Stability against breakup of charges (+3, −2, −1, −1, +1) of masses (10, 3, 2, 2, 1) in a plane

Five point charges move in a continuous plane, with H = Σ pᵢ²/2mᵢ + Σᵢ<ⱼ qᵢqⱼ/rᵢⱼ and ħ = 1. Particles 1 to 5 have charges +3, −2, −1, −1, +1 and masses 10, 3, 2, 2, 1. E is the bottom of the spectrum, at zero total momentum, with identical particles symmetric in space. Labels such as 12 name groups of particles. Is there a bound state, and by how much?

All bounds are rounded outwards (lower ones down, upper ones up), with T rounded up. Percentages come from the printed numbers and, except the first trial function's, are rounded down.

By the HVZ theorem the continuum starts at the lowest breakup into two fragments. A trial energy proves binding only against lower bounds on those. A fragment with no attraction counts as 0, and a pair with attraction −g/r and ν = 1/mᵢ + 1/mⱼ has −2g²/ν. Triples are bounded below by a verified local energy (Barta) or by their pairs, and quadruples by a splitting into triples. Upper bounds come from Gaussians or from their own breakups. Rounded outwards:
12: g = 6, ν = 13/30, energy [−166.154, −166.153]
13, 14: g = 3, ν = 0.6, energy −30
25: g = 2, ν = 4/3, energy −6
35, 45: g = 1, ν = 1.5, energy [−1.334, −1.333]
123, 124: [−171.281, −170.624], at least 2.6% below its pair 12
125: [−166.417, −166.153], not shown to be below its pair 12
134: [−49.302, −49.183], at least 63% below its pair 13
135, 145: [−30.051, −30.000], not shown to be below its pair 13
235, 245: [−6.011, −6.000], not shown to be below its pair 25
345: [−1.529, −1.518], at least 13% below its pair 35
1234: [−173.114, −171.247]
1235, 1245: [−171.708, −170.628]
1345: [−49.417, −49.183]
2345: [−6.013, −6.000]

The breakups, up to symmetry, are:
fragments | their charges | energy
123 + 45 | 0, 0 | [−172.615, −171.957]
1234 + 5 | −1, +1 | [−173.114, −171.247]
1235 + 4 | +1, −1 | [−171.708, −170.628]
345 + 12 | −1, +1 | [−167.683, −167.671]
125 + 34 | +2, −2 | [−166.417, −166.153]
134 + 25 | +1, −1 | [−55.302, −55.183]
1345 + 2 | +2, −2 | [−49.417, −49.183]
235 + 14 | −2, +2 | [−36.011, −36.000]
135 + 24 | +3, −3 | [−30.051, −30.000]
2345 + 1 | −3, +3 | [−6.013, −6.000]
234 + 15 | −4, +4 | 0
The threshold is in [−173.114, −171.957]. If the lowest breakup has oppositely charged fragments, their 1/r tail binds them. So it's enough to get below the breakups whose fragments aren't oppositely charged, which lie at or above −172.615 (123 + 45).

A first trial function is exp(−Σ aᵢⱼrᵢⱼ²), with a₁₂ = 300, a₁₃ = a₁₄ = 2.1, a₂₅ = 0.14, a₃₅ = a₄₅ = 0.24 and the rest zero. Its kinetic energy is Σaν ≈ (300 × 13/30 + 2 × 2.1 × 0.6 + 0.14 × 4/3 + 2 × 0.24 × 1.5) ≈ 133.4. Each ⟨1/r⟩ is √(2π/Ω), where Ω is the pair's resistance in a network of conductances aᵢⱼ: Ω₁₂ = 0.003332, Ω₁₃ = Ω₁₄ = 0.4458, Ω₁₅ = 1.752, Ω₂₃ = Ω₂₄ = 0.4489, Ω₂₅ = 1.754, Ω₃₄ = 0.8547, Ω₃₅ = Ω₄₅ = 1.839. The potential energy is −6 × 43.42 − 6 × 3.754 + 3 × 1.894 + 4 × 3.741 − 2 × 1.893 + 2.711 − 2 × 1.848 ≈ −267.2. The total, about −133.8, is 23% short of −173.114.

Sums of such Gaussians, symmetrized and with every aᵢⱼ locally optimized as a random search adds terms, under a growing cap on their widths, give in ball arithmetic the upper bounds U. Margins are relative, and rounded down.
Gaussians | U | margin below −173.114 | below −171.957 (no proof) | seconds
1 | −134.5 | −22.4% | −21.8% | 0.03
4 | −169.5 | −2.09% | −1.43% | 0.2
12 | −171.8 | −0.760% | −0.0914% | 0.7
35 | −172.497 | −0.357% | 0.314% | 1.7
100 | −172.693 | −0.244% | 0.428% | 6.9
300 | −172.729 | −0.223% | 0.448% | 32

U first passes −172.615 with 100 Gaussians, so the system is bound. But U doesn't get below −173.114, so no least binding energy is proved. A separate splitting of H into triples gives E ≥ −176.21, so the binding energy is at most 4.26.

In the last trial state (⟨1/r⟩ is rounded so as to raise the energy, and ⟨r⟩ is uncertified):
pairs | qᵢqⱼ | ⟨1/r⟩ | ⟨r⟩ | ⟨r⟩ of the pair alone
12 | −6 | 54.949 | 0.0366 | 0.0361
13, 14 | −3 | 6.6347 | 0.371 | 0.100
15 | +3 | 2.0840 | 0.776 | –
23, 24 | +2 | 6.0150 | 0.373 | –
25 | −2 | 2.1054 | 0.777 | 0.333
34 | +1 | 2.8599 | 0.578 | –
35, 45 | −1 | 2.4561 | 0.759 | 0.750
Its potential energy is thus V ≤ −345.45, and its kinetic energy is found to be T ≤ 389.00/m₁ + 378.13/m₂ + 6.7311/m₃ + 6.7311/m₄ + 1.0565/m₅. For other masses the same state, best dilated, gives E ≤ −V²/(4T). That proves binding if it's below each breakup whose fragments don't have opposite charges, since a 1/r tail binds any that do. For a fragment of three or more, lighter particles keep the lower bound, and ones f times as heavy at worst multiply it by f. For example:
change | T | E ≤ | those breakups ≥ | verdict
m₁ × 0.995 | 172.93 | −172.52 | −172.62 (123 + 45) | undecided
m₁ × 1.005 | 172.54 | −172.91 | −173.48 (123 + 45) | undecided
m₂ × 0.995 | 173.37 | −172.08 | −172.62 (123 + 45) | undecided
m₂ × 1.005 | 172.11 | −173.34 | −173.48 (123 + 45) | undecided
m₃ × 0.995 | 172.75 | −172.70 | −172.62 (123 + 45) | bound
m₃ × 1.005 | 172.72 | −172.73 | −173.48 (123 + 45) | undecided
m₃ and m₄ × 0.995 | 172.77 | −172.68 | −172.62 (123 + 45) | bound
m₃ and m₄ × 1.005 | 172.70 | −172.75 | −173.48 (123 + 45) | undecided